A bulk exciton with Rashba coupling in both bands

In effective atomic units, H = ½p² + ½(σ_xp_y − σ_yp_x) + 0.4(τ_xp_y − τ_yp_x) − 1/r describes the relative motion at zero total momentum, with Pauli matrices σ and τ for the two carriers and no exchange. Enclose E, the lowest level with J_z = L_z + (σ_z + τ_z)/2 = 0, odd parity under x → −x combined with σ_xτ_x and even parity in z, in the 3D continuum.

Bounds are rounded outwards (lower ones down, upper ones up), and each ε up to which W ≥ 0 is proved is rounded down. Gaps and percentages come from the printed numbers.

The mirror parity makes the two helicities opposite, so the couplings subtract. Without the attraction, H₀ has in this sector the lowest band ½p² − √((0.1p_y)² + (0.1p_x)²). Its minimum is at |p| = 0.1, where the energy is E₀ = −0.1²/2 = −0.005. Below, a label (m, spin) stands for its normalized projection on the mirror sector, so that m = 0 with ↑↓ has the spinor (|↑↓⟩ − |↓↑⟩)/√2.

Absorbing the coupling into a matrix gauge field costs at most (0.81 + 0.81)/2, so the diamagnetic inequality gives E ≥ −0.5 − 0.81 = −1.31. Giving 0.45p² to the attraction puts its lowest level in this sector, n = 1, at −0.5/0.9. Then the band of H₀ − 0.45p² starts at −0.1²/0.2 = −0.05. Together, E ≥ −0.6056. From above, the trial function e^(−λr) with nℓ, m, spin = 1s, 0, ↑↓ has ⟨H⟩ = 0.5λ² − λ, and λ = 1 gives E ≤ −0.5.

To prove E ≥ ε, show that H − ε has no negative eigenvalue. For a share t of the kinetic energy, write H − ε = [t(p² + λ²)/2 − 1/r] + W. The bracket is diagonal in the Sturmians, which are Coulomb functions with the common exponent λ and ⟨1/r⟩ = 1. Its entries are tλn − 1, with n = radial nodes + ℓ + 1, so only the first few are negative. If W ≥ 0, then W ≥ WP(PWP)⁻¹PW for any projector P (Aronszajn), and with P on a few Sturmians that leaves a finite matrix. For one function φ, with w = ⟨s, Wφ⟩ on each Sturmian s, the determinant changes sign, so that one negative eigenvalue is lifted, if ⟨φ, Wφ⟩ + Σw²/(tλn − 1) < 0. Sturmians left out of a table have w = 0.

Take t = 0.91, λ = 1 and ε = −0.5111. Then the band of H₀ − 0.455p² starts at −0.1²/0.18 = −1/18. That is at least ε + tλ²/2 = −0.0561, so W ≥ 0. For the single Sturmian φ with nℓ, m, spin = 1s, 0, ↑↓,
  Wφ = [0.09/r + 0.0111 + ½(σ_xp_y − σ_yp_x) + 0.4(τ_xp_y − τ_yp_x)]φ.
The table has each operator's element between s and φ at λ = 1. By scaling, w is their sum with the weights 0.0111, 0.5 and 0.4, plus 0.09 for s = φ.
s (nℓ, m, spin) | overlap | σ_xp_y − σ_yp_x | τ_xp_y − τ_yp_x | w | tλn − 1 | w²/(tλn − 1)
1s, 0, ↑↓ | 1 | 0 | 0 | 0.10110 | −0.09 | −0.11357
2s, 0, ↑↓ | −√2/2 | 0 | 0 | −0.0078489 | 0.82 | 7.51e-5
2p, 1, ↓↓ | 0 | −1 | 1 | −0.10000 | 0.82 | 0.012195
The last column and ⟨φ, Wφ⟩ = 0.10110 add up to −2.0e-4 < 0. That lifts the bracket's only negative entry, so E ≥ −0.5111.

Now P takes all Sturmians with n ≤ N. The upper bound is Rayleigh–Ritz's in the same shells, with its own λ, and both are checked in interval arithmetic.
N | functions | λ | t | lower | upper | gap/binding | seconds, given λ
1 | 1 | 1 | 0.91 | −0.5110 | −0.5000 | 0.022 | 0.007
2 | 3 | 1 | 0.909 | −0.5099083 | −0.509854 | 1.1e-4 | 0.009
3 | 6 | 1 | 0.909 | −0.50990323 | −0.50990288 | 6.9e-7 | 0.009
The binding energy obeys 0.50490288 ≤ E₀ − E ≤ 0.50490323, and relative gaps use its lower end. The earlier lower bounds fall short of the best upper one by 158% (diamagnetic inequality), 19% (shared kinetic energy) and 0.24% (one-function projection).

Perturbation theory from −1/2 adds −0.01 (ℓ = 1) at second order. Its total, −0.5100000, is below the best lower bound by 0.019% of the binding energy.

At N = 2 and λ = 1, a small t leaves more Sturmians with tλn < 1, and a large t makes W ≥ 0 fail sooner:
t | 1/(tλ) | W ≥ 0 is proved up to ε = | lower
0.09 | 11.1 | −0.0505 | none found
0.2 | 5.00 | −0.1063 | none found
0.5 | 2.00 | −0.2600 | −0.51006
0.909 | 1.10 | −0.5095 | −0.5099083
0.95 | 1.05 | −0.5750 | −0.5751

The best Ritz function's moments (uncertified), with the first trial's in brackets, are ⟨1/r⟩ ≈ 1.00 (1.00), ⟨r⟩ ≈ 1.50 (1.50), ⟨σ_xp_y − σ_yp_x⟩ ≈ −0.196 (0), ⟨τ_xp_y − τ_yp_x⟩ ≈ 0.196 (0) and ⟨σ·τ⟩ ≈ −2.92 (−3.00). The weights of ℓ = 0 and 1 are 0.9809 and 0.0191.

Other levels, bounded the same way:
sector | level | lower | upper | level − E ≥ | ≤
J_z = 0, even mirror parity, even in z | 1 | −1.10242 | −1.10239 | −0.59252 | −0.59248
J_z = 1, even in z | 1 | −0.96363 | −0.96362 | −0.45373 | −0.45371
J_z = 2, even in z | 1 | −0.68569 | −0.68566 | −0.17579 | −0.17575

The sector's lowest level of H + g(σ_xp_y − σ_yp_x) is concave in g, and its slope is the mean ⟨σ_xp_y − σ_yp_x⟩. So the chords between lower bounds at ±g and E ≤ −0.50990288 enclose that mean.
g | lower at g | lower at −g | mean ≥ | ≤
0.1 | −0.53858650 | −0.50000001 | −0.29 | −0.09
0.01 | −0.51195927 | −0.50803612 | −0.206 | −0.186
0.002 | −0.51029940 | −0.50951463 | −0.1983 | −0.1941